Temple and Schur bounds for Ni₄Fe as a cubane with a dangling site

Sites 1, 2, 3, 5 are Ni²⁺ (s = 1); site 4 is Fe³⁺ (s = 5/2). H = Σ J Sᵢ·Sⱼ over 7 bonds (model values, cm⁻¹):
J = 20 on 1–2, 1–3
J = 15 on 2–3
J = 11 on 1–4
J = 10 on 2–4, 3–4, 4–5
Bound E(S), the lowest energy of total spin S, and find the ground state's spin.

Bounds are rounded outwards (lower ones down, upper ones up), and the squared elements w and the terms of Schur's sum are rounded up. Errors and differences come from the printed numbers.

With S(…) summing spins, H is H₀ = 15 S₂·S₃ + 20 S₁·S(2,3) + 10 S(1,2,3,5)·S₄ plus V = S₁·S₄. If S(2,3), S(1,2,3) and S(1,2,3,5) have spins a, b and c, H₀ has Kambe's levels ε = −2.5 a(a+1) + 10 b(b+1) − 5 c(c+1) + 5 S(S+1) − 93.75. Also S₁·S₄ ≥ −1×(5/2 + 1) = −3.5.

By Weyl, a sector's nth level is at least its nth ε − 3.5; ρ is this bound for n = 2. Its first Kambe state has ⟨H⟩ = η ≥ E, where each bond of V adds J × projection factors × the dot product of the groups it joins. V's squared elements w to other states follow from 6j symbols, and only nonzero ones are listed. Temple gives E ≥ η − Σw/(ρ − η) if η < ρ. The Schur complement gives E ≥ L if L < ρ and Σ w/(ε − 3.5 − L) ≤ η − L.

S = 1/2, 9 multiplets: (a, b, c) = (2, 1, 2) at ε = −115, (1, 1, 2) at −105, (2, 2, 3) at −105, (0, 1, 2) at −100, …
  η = −115 + 1×(−1/4)×(−7) = −113.25, and ρ = −108.5.
  To (2, 2, 3) at −105: w = 21/40 = 0.525
  To (2, 2, 2) at −75: w = 147/80 = 1.8375
  Temple: E ≥ −113.25 − 2.3625/4.75 ≥ −113.748.
  Schur: L = −113.41 works, as 0.525/4.91 + 1.8375/34.91 ≤ 0.107 + 0.0527 = 0.1597 ≤ 0.16.

S = 3/2, 16 multiplets: (a, b, c) = (2, 1, 2) at ε = −100, (1, 0, 1) at −90, (1, 1, 2) at −90, (2, 2, 3) at −90, …
  η = −100 + 1×(−1/4)×(−11/2) = −98.625, and ρ = −93.5.
  To (2, 2, 3) at −90: w = 48/25 = 1.92
  To (2, 1, 1) at −80: w = 21/64 < 0.3282
  To (2, 2, 2) at −60: w = 363/320 < 1.135
  To (2, 2, 1) at −40: w = 63/1600 < 0.03938
  Temple: E ≥ −98.625 − 3.42258/5.125 ≥ −99.293.
  Schur: L = −99.027 works, as 1.92/5.527 + 0.3282/15.527 + 1.135/35.527 + 0.03938/55.527 ≤ 0.3474 + 0.0212 + 0.032 + 0.0008 = 0.4014 ≤ 0.402.

Diagonalization certifies −113.370862 ≤ E(1/2) ≤ −113.370861. Errors from that upper end, relative to η − E ≈ −113.25 + 113.370861 = 0.120861, with Schur and Ritz keeping the lowest Kambe states exactly:
  Weyl: ≥ −118.5 (4244%)
  Temple: ≥ −113.748 (312%)
  1 state: ≥ −113.41 (32%), ≤ −113.25 (100%)
  3 to 5 states: ≥ −113.3743 (2.8%), ≤ −113.322 (40%)
  8 states: ≥ −113.370862 (<0.01%), ≤ −113.370853 (<0.01%)

For other spins Weyl gives E(5/2) ≥ −78.5 from (2, 1, 2), E(7/2) ≥ −43.5 from (2, 1, 2), E(9/2) ≥ 1.5 from (2, 1, 2), and no less for the rest. So S = 1/2 is lowest, by between −99.027 + 113.370861 = 14.343861 and −98.625 + 113.370862 = 14.745862 cm⁻¹.